Bounds on the charge gap of 1,4-naphthoquinodimethane in the Pariser–Parr–Pople model

The molecule is C₁₂H₁₀, with the SMILES C=C1C=CC(=C)C2=CC=CC=C12. Its 12 carbons, numbered in that order, have one π orbital each, and the 13 bonds are 1–2–3–4–5–6, 7–8–9–10–11–12, 2–12, 5–7 and 7–12. The Hamiltonian is H = −t Σ hᵢⱼ + U Σ nᵢ↑nᵢ↓ + Σ Vᵢⱼ(nᵢ − 1)(nⱼ − 1), where hᵢⱼ = Σσ (c†ᵢσ cⱼσ + h.c.) hops along a bond. Here t = 2.4 eV and U = 11.26 eV. The geometry is idealized as flat, with bonds of 1.4 Å, regular rings and radial bonds from the rings. The last sum has each pair of atoms once. At r Å apart, Vᵢⱼ is Ohno's form U/√(1 + (Ur/14.4)²) rounded to 0.01 eV, which at the shortest distances gives 7.59 eV at 1.40 Å, 5.25 eV at 2.425 Å and 4.68 eV at 2.80 Å.

E(N) is the lowest energy of this finite lattice model with N π electrons and any spin. We bound Δ = E(13) + E(11) − 2E(12), the model's ionization energy less its electron affinity.

Bounds are rounded outwards (lower ones down, upper ones up). Differences and percentages come from the printed numbers.

The Hückel levels are ±5.7426, ±4.0746, ±3.8086, ±2.4000, ±2.0714 and ±0.8627 eV, so 12 free electrons close a shell below a gap of 1.7254 eV. Atom by atom, the frontier orbitals are (0.55, 0.20, −0.31, −0.31, 0.20, 0.55, −0.17, −0.09, 0.14, 0.14, −0.09, −0.17) at −0.8627 eV and (0.55, −0.20, −0.31, 0.31, 0.20, −0.55, 0.17, −0.09, −0.14, 0.14, 0.09, −0.17) at 0.8627 eV. The interaction alone is least for occupations such as 111111111110, 111111111111 and 211111111111, with 11, 12 and 13 electrons. The graph is bipartite, so particle–hole symmetry gives E(13) = E(11) + 11.26 eV.

energy | N = 11 | N = 12 | N = 13 | second difference
free electrons | −37.0571 | −37.9198 | −37.0571 | 1.7254
least interaction energy | 0 | 0 | 11.26 | 11.26
best determinant found (upper bounds) | −27.906 | −25.607 | −16.646 | 6.662
Lanczos vector (upper bounds) | −29.369 | −27.396 | −18.109 | 7.314

The Lanczos vectors have spins 1/2, 0 and 1/2. To prove Δ > 0, lower bounds on E(11) and E(13) must add up to more than 2×(−27.396) = −54.792 eV. For each N we minimize ⟨H⟩ over moments for which ⟨A†B⟩ is a positive semidefinite matrix and ⟨A†(Σnᵢ − N)⟩ = 0, averaging over the symmetry (1↔6, 2↔5, 3↔4, 7↔12, 8↔11, 9↔10), and verify the dual solution in interval arithmetic. For N = 11 and 13 every multiplet has a member with total Sᶻ = ½, so that is fixed too. Rung 0 draws A and B from 1, cᵢσ, nᵢ, nᵢ↑nᵢ↓, cᵢ↑cᵢ↓ and the spins Sᵢ, and each later rung adds a family, all together with adjoints, spin-rotated images and i ↔ j.

rung | added | most moments | seconds | E(11) ≥ | E(12) ≥ | E(13) ≥ | Δ ≥ | Δ ≤
0 | – | 468 | 0.7 | −38.732 | −37.920 | −27.472 | −11.412 | 28.362
1 | nᵢ↓cᵢ↑ on the 12 atoms | 672 | 1.2 | −35.074 | −32.758 | −23.814 | −4.096 | 18.038
2 | c†ᵢσ cⱼσ′ and cᵢσ cⱼσ′ on the 13 bonds | 1974 | 18 | −31.566 | −29.297 | −20.306 | 2.920 | 11.116
3 | Sᶻᵢcⱼ↑ + S⁻ᵢcⱼ↓ on the 13 bonds | 2744 | 37 | −31.087 | −28.762 | −19.827 | 3.878 | 10.046
4 | nᵢcⱼ↑ on the 13 bonds | 4030 | 81 | −30.620 | −28.306 | −19.360 | 4.812 | 9.134

Rung 2 is the first to prove Δ > 0. By the last, 12 electrons are favoured over both 11 and 13 for every chemical potential between −27.396 + 30.620 = 3.224 and −19.360 + 27.396 = 8.036 eV. From rung 2 on, the interaction provably widens the free gap of 1.7254 eV. The last brackets on the three energies are 1.251, 0.910 and 1.251 eV wide, which makes that on Δ 4.322 eV wide, or 59% of the trial states' |Δ|.

Rung 3 gives these bounds when it is told less about the sector.

rung 3 with | E(11) ≥ | E(12) ≥ | E(13) ≥ | Δ ≥ | Δ ≤
no condition on Sᶻ | −31.231 | −28.762 | −19.971 | 3.590 | 10.046
only ⟨Σnᵢ⟩ = N | −31.232 | −28.762 | −19.972 | 3.588 | 10.046

These are some of the last rung's uncertified moments, with the symmetry-averaged trial states' in brackets.

moment | N = 11 | N = 12 | N = 13
⟨n₁⟩ | 0.795 (0.748) | 1.000 (1.000) | 1.205 (1.252)
⟨n₂⟩ | 0.965 (0.953) | 1.000 (1.000) | 1.035 (1.047)
⟨n₃⟩ | 0.910 (0.905) | 1.000 (1.000) | 1.090 (1.095)
⟨n₇⟩ | 0.981 (1.000) | 1.000 (1.000) | 1.019 (1.000)
⟨n₈⟩ | 0.940 (0.972) | 1.000 (1.000) | 1.060 (1.028)
⟨n₉⟩ | 0.909 (0.922) | 1.000 (1.000) | 1.091 (1.078)
Σ⟨nᵢ↑nᵢ↓⟩ | 1.768 (1.964) | 2.172 (2.273) | 2.768 (2.964)

For the plain Hubbard model on the same graph, in units of t, rung 2 gives:

model | E(11) | E(12) | E(13) | Δ ≥ | trial Δ | Δ ≤
Hubbard, U = 1t | [−13.320, −13.139] | [−13.191, −13.029] | [−12.320, −12.139] | 0.418 | 0.780 | 1.104
Hubbard, U = 2t | [−11.774, −11.232] | [−11.219, −10.712] | [−9.774, −9.232] | −0.124 | 0.960 | 1.974
Hubbard, U = 4t | [−9.707, −8.502] | [−8.459, −7.356] | [−5.707, −4.502] | −0.702 | 1.708 | 3.914